Ground state of 23 particles with the Yukawa repulsion exp(−0.5r)/r in a 3D harmonic trap

23 identical classical particles move in 3 dimensions, each with the energy U = ρ²/2 at distance ρ from the centre. Each of the 253 pairs adds v = exp(−0.5r)/r, with r the straight-line distance. Enclose the lowest energy E₀ over all configurations.

Bounds are rounded outwards (lower ones down, upper ones up). Gaps come from the printed bounds, and shares of the gap are rounded so that they add up.

The tangent in r² at r = 2.47 gives v ≥ 0.24932 − 0.021568r² (rounded outwards). As Σ_pairs r² ≤ 23 Σρ², each particle is left with U − 0.496064ρ² ≥ 0, and E₀ ≥ 63.0.

The best of 600 numerical descents (point group C4v), with its particles grouped by ρ, and with distances and energies from the unrounded positions:
particles | ρ | nearest r | ΣU | Σv within
2 | 0.56 to 0.6 | 1.159 | 0.336 | 0.484
21 | 1.85 to 1.98 | 1.4 to 1.51 | 37.920 | 28.942
Pairs between rows add 8.605. The total, verified and rounded up, gives E₀ ≤ 76.287.

Let K(x, x′) = Σ_m K_m(ρ, ρ′) P_m(cos γ), with Legendre polynomials of the angle γ at the centre. If each K_m is a positive semidefinite form in a few functions of ρ, then Σ_ij K, with i = j included, is a sum of squares. Subtracting it and sharing the one-body terms among the pairs gives E₀ ≥ 253 min [v − 2K(x, x′) + W(x) + W(x′)] with W = [U − K(x, x)]/22. With functions adapted to the trial configuration above, a semidefinite program picks K at sampled positions, and the minimum is then bounded rigorously on small cells, and far out by the growth of U. Its dual, the relaxed optimum, is a pair distribution that no configuration need have. The table gives its (uncertified) particle count and mean ρ in zones cut midway between the rows above. Gaps are relative to 23a|v′(a)| = 13.5, with a = 1.43 the median nearest distance.
functions for m = 0, 1, … | relaxed optimum | lower bound | gap | seconds
3 1 1 1 | 1.51 at 0.83, 21.49 at 1.7 | 69.62 | 49% | 6.8
4 2 2 1 1 1 | 0.42 at 0.18, 22.58 at 1.79 | 74.69 | 12% | 7.3
5 3 2 2 2 1 1 | 2.04 at 0.59, 20.96 at 1.89 | 75.897 | 2.9% | 7.6
6 4 3 3 2 2 2 1 1 1 | 1.97 at 0.58, 21.03 at 1.9 | 76.177 | 0.81% | 10
6 5 4 4 3 3 2 2 2 1 1 1 1 | 1.98 at 0.58, 21.02 at 1.9 | 76.188 | 0.73% | 10

A harmonic costs nothing on a thin shell where its own sum vanishes. On the trial's largest row, the unrounded angles give Σ_ij P_m(cos γ) = 0.0005, 0.05, 0.01, 0.24, 0.51, 0.12, 11.91, 103.52, 14.79, 20.9, 3.43, 4.4 for m = 1 to 12. Of the best kernel's gap of 0.099 (with shares from unrounded values), 43% is the trial's Σ_ij K, led by m = 7 (19%), m = 5 (9%), m = 4 (9%) and m = 10 (4%). Passing from sampled positions to whole cells loses 13%, and the rest is pairs above the minimum.

The number n of particles with ρ < 1.25 is 2 in the trial and 1.98 in the best kernel's relaxed optimum. Once n is fixed, pairs with two, one or no particles there can have separate minima. For n = 2 a new kernel gives 1 × 0.304175 + 42 × 0.301123 + 210 × 0.301104 ≥ 76.183. One more kernel is made for n = 0 to 1 together and one for n = 3 to 23 together (27 s in all), and each n takes the best bound from any kernel, the earlier ones included:
n | E, at least
0 | 76.380
1 | 76.239
2 | 76.188
3 | 76.204
4 | 76.246
5 to 23 | 76.291
Bounds above 76.287 rule out all but n = 1 to 4 for a ground state. In all, 76.188 ≤ E₀ ≤ 76.287, a gap of 0.73% against the tangent's 98%.